How a potential on N4 polarizes the rest of 1H-1,2,4-triazole

1H-1,2,4-Triazole, C₂H₃N₃, is the planar ring NH–N–CH–N–CH, numbered 1 to 5 in that order. The ring atoms lie on a circle in the yz plane, with z pointing from its centre to N1 and numbers increasing from +z towards +y, and outside bonds are radial. It has N1–N2 = 1.33, N2–C3 = 1.32, C3–N4 = 1.36, N4–C5 = 1.31, C5–N1 = 1.37, N–H = 1.01 and C–H = 1.09 Å. Ĥ is the Coulomb Hamiltonian of 6 π electrons (30 more are frozen) in 5 orbitals: π₁² π₂² π₃² of Hartree–Fock (RHF) in cc-pVDZ, and the 2 virtual π combinations closest to the STO-3G space. Its rounded integrals define a finite-basis problem, not the continuum one. Energies are in Eh, with totals counted from E(RHF) = −240.814 Eh. The Fock levels are π₁ −0.632 (39% on N1), π₂ −0.413 (46% on N4), π₃ −0.366 (37% on N2), π₄ 0.245 (34% on C5) and π₅ 0.326 (37% on C3). Percentages are uncertified weights of orbitals on atoms and, below, of vectors in excitations i → a of the RHF determinant (only the largest are listed).

ψ is the lowest of 50 ¹A′ states (in Cs), with energy E₀. Let O_b be the number of π electrons on atom b, in Löwdin-orthogonalized projections of the valence STO-3G functions. Adding −εO_a to Ĥ, where a is N4, changes ⟨O_b⟩ by εR_b to first order. Bound R_b, first when b is N2. Bounds are rounded outwards. Widths are taken from the printed bounds; other table entries, intermediate steps and diagnostics use unrounded values.

As an exception, the self-response's ratio to the uncoupled one comes from the printed numbers. Its range is rounded outwards.

R_b = 2⟨f|K⁻¹|g⟩, where K = Ĥ − E₀, and f and g are the parts of O_aψ and O_bψ orthogonal to ψ. An untimed diagonalization, then verified, supplies ψ and the gap in K ⪰ Δ for each symmetry in which f has a part:
symmetry | states | lowest state | Δ | f consists of | ‖f‖ | ‖g‖ | ⟨f, g⟩
¹A′ | 49 | 42% π₂ → π₄ | 0.324 | 65% π₂ → π₅ and 15% π₁ → π₅ | 0.5996 | 0.59 | 0.0021

For any x and y, with residuals r = f − Kx and s = g − Ky, J = ⟨f, y⟩ + ⟨x, s⟩ is off by ⟨r|K⁻¹|s⟩. As ‖2K⁻¹ − 1/Δ‖ ≤ 1/Δ, R_b lies in 2J + (⟨r, s⟩ ± ‖r‖‖s‖)/Δ (Barnsley–Robinson). With x = y = 0 this is (0.002113 ± 0.5996×0.5900)/0.324 ≈ [−1.09, 1.10]. Taking x = f/ω, with f's mean excitation energy ω = 0.544, and y likewise, gives 0.0265 + (0.007087 ± 0.1171×0.1379)/0.324 ≈ [−0.002, 0.099]. Later rows make J stationary in larger spaces: the span of O_cψ over all atoms c, or excitations of the determinant. Widths are relative to the uncertified R_b = 0.0577.
x and y | dimension | ms | 2J | centre shift | ± | R_b | relative width | R_a
x = y = 0 | 0 | 0.3 | 0 | 0.007 | 1.092 | [−1.09, 1.10] | 3800% | [0.00, 2.22]
x ∝ f, y ∝ g | 1 | 0.2 | 0.0265 | 0.0219 | 0.0498 | [−0.002, 0.099] | 175% | [1.322, 1.407]
span of all O_cψ | 4 | 0.4 | 0.0276 | 0.0236 | 0.0463 | [0.004, 0.098] | 163% | [1.325, 1.406]
singles | 6 | 0.3 | 0.078 | −0.053 | 0.321 | [−0.30, 0.35] | 1130% | [1.18, 1.82]
up to doubles | 27 | 0.3 | 0.073 | −0.026 | 0.182 | [−0.14, 0.23] | 641% | [1.27, 1.66]
up to triples | 43 | 0.2 | 0.058 | −0.0015 | 0.0111 | [0.045, 0.068] | 40% | [1.365, 1.385]

2J is no bound off the diagonal: it is too high in the row 'singles' and too low in 'x ∝ f, y ∝ g'. The 4 vectors made from the correlated ψ give an interval 3.9 times narrower than the 27 excitations of the determinant.

For all atoms, beside the uncertified sum over uncoupled RHF orbitals:
b | bonds from N4 | ⟨f, g⟩ | uncoupled | x ∝ f, y ∝ g | span of all O_cψ | up to triples | first of all the trial spaces to fix the sign
N4 | 0 | 0.3595 | 1.261 | [1.322, 1.407] | [1.325, 1.406] | [1.365, 1.385] | x ∝ f, y ∝ g
C3 | 1 | −0.1329 | −0.348 | [−0.539, −0.446] | [−0.533, −0.447] | [−0.503, −0.486] | x ∝ f, y ∝ g
C5 | 1 | −0.2093 | −0.741 | [−0.85, −0.74] | [−0.843, −0.746] | [−0.811, −0.790] | x ∝ f, y ∝ g
N1 | 2 | −0.0194 | −0.133 | [−0.19, −0.07] | [−0.182, −0.082] | [−0.153, −0.120] | x ∝ f, y ∝ g
N2 | 2 | 0.0021 | −0.039 | [−0.002, 0.099] | [0.004, 0.098] | [0.045, 0.068] | span of all O_cψ

Alternation of the sign with the number of bonds provably fails at N1. The uncoupled estimate has the wrong sign at N2. By the best bounds on R_a, the self-response is 1.08 to 1.10 times the uncoupled one.